An expectation value from energy bounds for a linear rotor in an axial field

(a) A linear rotor has H = L² + V with V = 10 cos θ + cos³θ, in units of its rotational constant. E₀ is its lowest energy with L_z = 2. Enclose ⟨cos θ⟩₀, the average in the eigenstate of energy E₀.
(b) As in (a), with V = 10 cos θ + 2 cos³θ.

Bounds are rounded outwards (lower ones down, upper ones up). Gaps and percentages come from the rounded numbers as printed.

(a) Writing ψ = f(θ) sin²θ e^(2iϕ) turns H into −∇² + V on f, where ∇²f = f″ + 5f′ cot θ, with weight sin⁵θ, and V gains the constant 6. With c = cos θ ∈ [−1, 1] and the constant 6 included, V = c³ + 10c + 6.

If H + λO ≥ e, then E₀ + λ⟨O⟩₀ ≥ e. With an upper bound on E₀, each sign of λ bounds ⟨O⟩₀ from one side. Here O = c. Take f = 1 − 5c/3 + c², so that f′ = (5/3 − 2c) sin θ. Averaging over the normalized measure, ⟨cⁿ⁺²⟩/⟨cⁿ⟩ = (n + 1)/(n + 7) and odd moments vanish, so ⟨c²⟩ = 1/7, ⟨c⁴⟩ = 1/21 and ⟨c⁶⟩ = 5/231. Then
  norm = ⟨c⁴ − 10c³/3 + 43c²/9 − 10c/3 + 1⟩ = 1/21 + 43/63 + 1 = 109/63
  kinetic = ⟨−4c⁴ + 20c³/3 + 11c²/9 − 20c/3 + 25/9⟩ = −4/21 + 11/63 + 25/9 = 58/21
  potential = ⟨c⁷ − 10c⁶/3 + 133c⁵/9 − 92c⁴/3 + 259c³/9 − 14c²/3 − 10c + 6⟩ = −50/693 − 92/63 − 2/3 + 6 = 878/231
and E₀ ≤ (58/21 + 878/231)/(109/63) = 4548/1199 < 3.794. That decimal is used below.

For real W(θ), integrating ‖f′ + Wf‖² by parts gives H = A†A + U, with A = d/dθ + W and U = V + div W − W², where div W = W′ + 5W cot θ. As A†A ≥ 0, H ≥ inf U, and a number lies under U if the difference can be written with no negative term.

With λ = 3, V becomes c³ + 13c + 6. For W = (−c/8 − 15/8) sin θ,
  div W = −7c²/8 − 45c/4 + 1/8 and W² = −c⁴/64 − 15c³/32 − 7c²/2 + 15c/32 + 225/64
  U = c⁴/64 + 47c³/32 + 21c²/8 + 41c/32 + 167/64
  U − 29/12 = (c + 1/3)²[(c + 1)(c/64 + 277/192) + 13/72] + (1/36)(c + 2/3)² ≥ 0
so H + 3O ≥ 29/12 > 2.416. Hence ⟨O⟩₀ ≥ (29/12 − 3.794)/3 = −1033/2250 > −0.460.

With λ = −7, V becomes c³ + 3c + 6. For W = (−9c²/100 − 53/100) sin θ,
  div W = −18c³/25 − 3c and W² = −81c⁶/10000 − 873c⁴/10000 − 371c²/2000 + 2809/10000
  U = 81c⁶/10000 + 873c⁴/10000 + 7c³/25 + 371c²/2000 + 57191/10000
  U − 2859/500 = c²(c + 1)[(c + 1)[(81/10000)(c − 1)² + 207/2000] + 73/1000] + 9c²/10000 + 11/10000 ≥ 0
so H − 7O ≥ 2859/500 = 5.718. Hence ⟨O⟩₀ ≤ (2859/500 − 3.794)/(−7) = −481/1750 < −0.274.

So −0.460 ≤ ⟨cos θ⟩₀ ≤ −0.274, a gap of 61% of the observable's standard deviation (0.307). Numerically (uncertified) ⟨cos θ⟩₀ ≈ −0.3860. On the same scale the lower bound misses it by 24%, and the upper by 36%.

(b) With c = cos θ ∈ [−1, 1] and the constant 6 included, V = 2c³ + 10c + 6.

Take f = 1 − 2c + 3c²/2, so that f′ = (2 − 3c) sin θ. Averaging over the normalized measure, ⟨cⁿ⁺²⟩/⟨cⁿ⟩ = (n + 1)/(n + 7) and odd moments vanish, so ⟨c²⟩ = 1/7, ⟨c⁴⟩ = 1/21 and ⟨c⁶⟩ = 5/231. Then
  norm = ⟨9c⁴/4 − 6c³ + 7c² − 4c + 1⟩ = 3/28 + 1 + 1 = 59/28
  kinetic = ⟨−9c⁴ + 12c³ + 5c² − 12c + 4⟩ = −3/7 + 5/7 + 4 = 30/7
  potential = ⟨9c⁷/2 − 12c⁶ + 73c⁵/2 − 109c⁴/2 + 36c³ + 2c² − 14c + 6⟩ = −20/77 − 109/42 + 2/7 + 6 = 1585/462
and E₀ ≤ (30/7 + 1585/462)/(59/28) = 7130/1947 < 3.663. That decimal is used below.

With λ = 3, V becomes 2c³ + 13c + 6. For W = −(15/8) sin θ,
  div W = −45c/4 and W² = 225/64 − 225c²/64
  U = 2c³ + 225c²/64 + 7c/4 + 159/64
  U − 1131/512 = 2c³ + 225c²/64 + 7c/4 + 141/512 = (c + 1/3)²(2c + 6619/3264) + (21/136)(c + 41/72)² ≥ 0
so H + 3O ≥ 1131/512 > 2.208. Hence ⟨O⟩₀ ≥ (1131/512 − 3.663)/3 > −0.485.

With λ = −3, V becomes 2c³ + 7c + 6. For W = −(5/4) sin θ,
  div W = −15c/2 and W² = 25/16 − 25c²/16
  U = 2c³ + 25c²/16 − c/2 + 71/16
  U − 22/5 = 2c³ + 25c²/16 − c/2 + 3/80 = (c − 1/8)²(2c + 139/68) + (5/272)(c − 11/20)² ≥ 0
so H − 3O ≥ 22/5 = 4.4. Hence ⟨O⟩₀ ≤ (22/5 − 3.663)/(−3) = −737/3000 < −0.245.

So −0.485 ≤ ⟨cos θ⟩₀ ≤ −0.245, a gap of 79% of the observable's standard deviation (0.304). Numerically (uncertified) ⟨cos θ⟩₀ ≈ −0.3977. On the same scale the lower bound misses it by 29%, and the upper by 50%.